Bounds on the magnetization curve of the spin-1/2 Heisenberg antiferromagnet on a modulated diamond lattice, J = (1/3, 1, 1/2)

Spins 1/2 sit on an infinite diamond lattice with a periodic pattern of couplings. Its 3D cell has eight sites (A1 to A4, B1 to B4), and A3(0,0,1) is A3 shifted by (0,0,1) cells. Each cell's 16 bonds form three symmetry classes:
class 1, J₁ = 1/3: A1–A2, A1–A3(0,0,1), A2–A4, A3–A4 (making chains)
class 2, J₂ = 1: A1–B1, A1–B4(0,−1,1), A2–B2(−1,0,0), A2–B3(−1,0,1), A3–B2, A3–B3, A4–B1(0,1,0), A4–B4 (making chains)
class 3, J₃ = 1/2: B1–B2, B1–B3(0,−1,1), B2–B4(1,−1,0), B3–B4(1,0,0) (making chains)
H = Σ J Sᵢ·Sⱼ − h Σ Sᶻᵢ counts each bond once, with ħ = 1. Bound the ground-state energy per site e at every h ≥ 0, and the field h* at which all spins become polarized.

Decimal bounds and ranges are rounded outwards (lower ends down, upper ends up). Gaps and the trial energy's size come from the rounded bounds.

Let c₁, c₂, c₃ be the mean of ⟨S·S⟩ over each class, and m that of ⟨Sᶻ⟩, which by site letter is m = (1/2)m(A) + (1/2)m(B). Then e = (1/6)c₁ + c₂ + (1/4)c₃ − hm. A piece with total spin T has Tᶻ ≤ T, so any rising line under its levels, plotted against T, is an operator inequality in Tᶻ. Averaged over the piece's symmetry copies, it holds for these means in any state. S₁, S₂, … are a piece's spins as listed, and a sum of spins shares its letter with its quantum number.

The bond A1–A2 has levels −3/4, 1/4 at T = 0, 1, so c₁ ≥ max[−3/4, 2m(A) − 3/4].
The bond A1–B1 likewise gives c₂ ≥ max[−3/4, m(A) + m(B) − 3/4].
The bond B1–B2 likewise gives c₃ ≥ max[−3/4, 2m(B) − 3/4].
(a) On the three-arm star {B1, A1, B2, A4(0,−1,0)}, K = S₂+S₃+S₄ and T = S₁+K give S₁·K = (1/2)T(T+1) − (1/2)K(K+1) − 3/8. Its lowest level for each T is −3/4, −5/4, 3/4 at T = 0, 1, 2, and Tᶻ averages to 2m(A) + 2m(B). So
  2c₂ + c₃ ≥ max[−5/4, 4m(A) + 4m(B) − 13/4].
(b) The three-arm star {A1, A2, B1, B4(0,−1,1)} has the levels of (a), and Tᶻ averages to 2m(A) + 2m(B). So
  c₁ + 2c₂ ≥ max[−5/4, 4m(A) + 4m(B) − 13/4].
(c) On the four-arm star {B1, A1, B2, A4(0,−1,0), B3(0,−1,1)}, K = S₂+S₃+S₄+S₅ and T = S₁+K give S₁·K = (1/2)T(T+1) − (1/2)K(K+1) − 3/8. Its lowest level for each T is −1, −3/2, 1 at T = 1/2, 3/2, 5/2, and Tᶻ averages to 2m(A) + 3m(B). So
  2c₂ + 2c₃ ≥ max[−3/2, 5m(A) + (15/2)m(B) − 21/4].

Minimizing e under these, with c₁ ≤ 1/4, c₂ ≤ 1/4, c₃ ≤ 1/4, |m(A)| ≤ 1/2 and |m(B)| ≤ 1/2, gives a broken line:
h | optimal c₁, c₂, c₃ | optimal m(A), m(B) | e ≥
0 to 1/3 | 1/4, −3/4, 1/4 | 1/2, −1/2 | −31/48
1/3 to 5/6 | −1/4, −1/2, −1/4 | 0, 1/4 | −29/48 − (1/8)h
5/6 to 5/2 | −9/20, −2/5, −7/20 | 3/20, 1/5 | −9/16 − (7/40)h
5/2 to 3 | 1/4, −1/6, −7/12 | 1/2, 1/12 | −13/48 − (7/24)h
above 3 | 1/4, 1/4, 1/4 | 1/2, 1/2 | 17/48 − (1/2)h
As e is concave in h, and its slope is at least −1/2, only the corners need proof, each by a positive combination of the inequalities:
  h = 0: e = (1/6)c₂ + (1/4)(2c₂ + c₃) + (1/6)(c₁ + 2c₂) ≥ −1/8 − 5/16 − 5/24 = −31/48
  h = 1/3: e = (1/6)(c₂ − m(A) − m(B)) + (1/4)(2c₂ + c₃) + (1/6)(c₁ + 2c₂) ≥ −1/8 − 5/16 − 5/24 = −31/48
  h = 5/6: e = (5/12)(c₂ − m(A) − m(B)) + (1/6)(c₁ + 2c₂) + (1/4)(c₂ + c₃) ≥ −5/16 − 5/24 − 3/16 = −17/24
  h = 5/2: e = (1/6)(c₁ − 2m(A)) + (11/12)(c₂ − m(A) − m(B)) + (1/6)(c₃ − 2m(B)) + (1/12)(c₂ + c₃) ≥ −1/8 − 11/16 − 1/8 − 1/16 = −1
  h = 3: e = (1/6)(−m(A)) + (1/6)(c₁ − 2m(A)) + (c₂ − m(A) − m(B)) + (1/4)(c₃ − 2m(B)) ≥ −1/12 − 1/8 − 3/4 − 3/16 = −55/48

Trial states give upper bounds. In the cone state the spins have azimuth 0° at A1, 180° at A2, 180° at A3, 0° at A4, 180° at B1, 0° at B2, 0° at B3, 180° at B4 in every cell, and one polar angle θ. So e ≤ −(17/48) sin²θ + (17/48) cos²θ − (1/2)h cos θ, which is least at cos θ = (6/17)h, up to 1.
State 1 has A1, A4, B2 and B3 down and the rest up: c₁ = −1/4, c₂ = −1/4, c₃ = −1/4 and m = 0, so e ≤ −17/48.
State 2 has all spins up: c₁ = 1/4, c₂ = 1/4, c₃ = 1/4 and m = 1/2, so e ≤ 17/48 − (1/2)h.

The pieces are added one at a time below. Gaps are relative to 0.354, the size of the trial energy at h = 0. The last column is what the inequalities allow once e is at most the trial energy, before that is rounded.
h | e ≥ from bonds | with (a) | with (b) | with (c) | e ≤ | gap | m over its saturated value
0 | −1.063 | −0.813 | −0.646 | −0.646 | −0.354 (state 1) | 82% | ≤ 0.52
0.5 | −1.063 | −0.813 | −0.674 | −0.667 | −0.376 (cone) | 82% | ≤ 0.62
1 | −1.063 | −0.813 | −0.757 | −0.738 | −0.442 (cone) | 84% | ≤ 0.71
1.5 | −1.063 | −0.875 | −0.841 | −0.825 | −0.552 (cone) | 77% | ≤ 0.80
2 | −1.063 | −0.938 | −0.924 | −0.913 | −0.707 (cone) | 58% | 0.07 to 0.88
2.5 | −1.063 | −1.021 | −1.021 | −1.000 | −0.905 (cone) | 27% | 0.23 to 0.97

Above h = 3 the lower bound equals the polarized state's energy, so h* ≤ 3. The cone is lower than that state up to h = 17/6. Small tilts εu, with u = 5, −5, −5, 5, −6, 6, 6, −6 on A1, A2, A3, A4, B1, B2, B3, B4, do better. As Σ(uᵢ − uⱼ)² is 400, 968 and 576 by class, they change a cell's energy by ε²/2 times hΣSᵢuᵢ² − ΣJSᵢSⱼ(uᵢ − uⱼ)² = 122h − 1042/3, which is negative for h < 521/183. So 2.846 ≤ h* ≤ 3.000.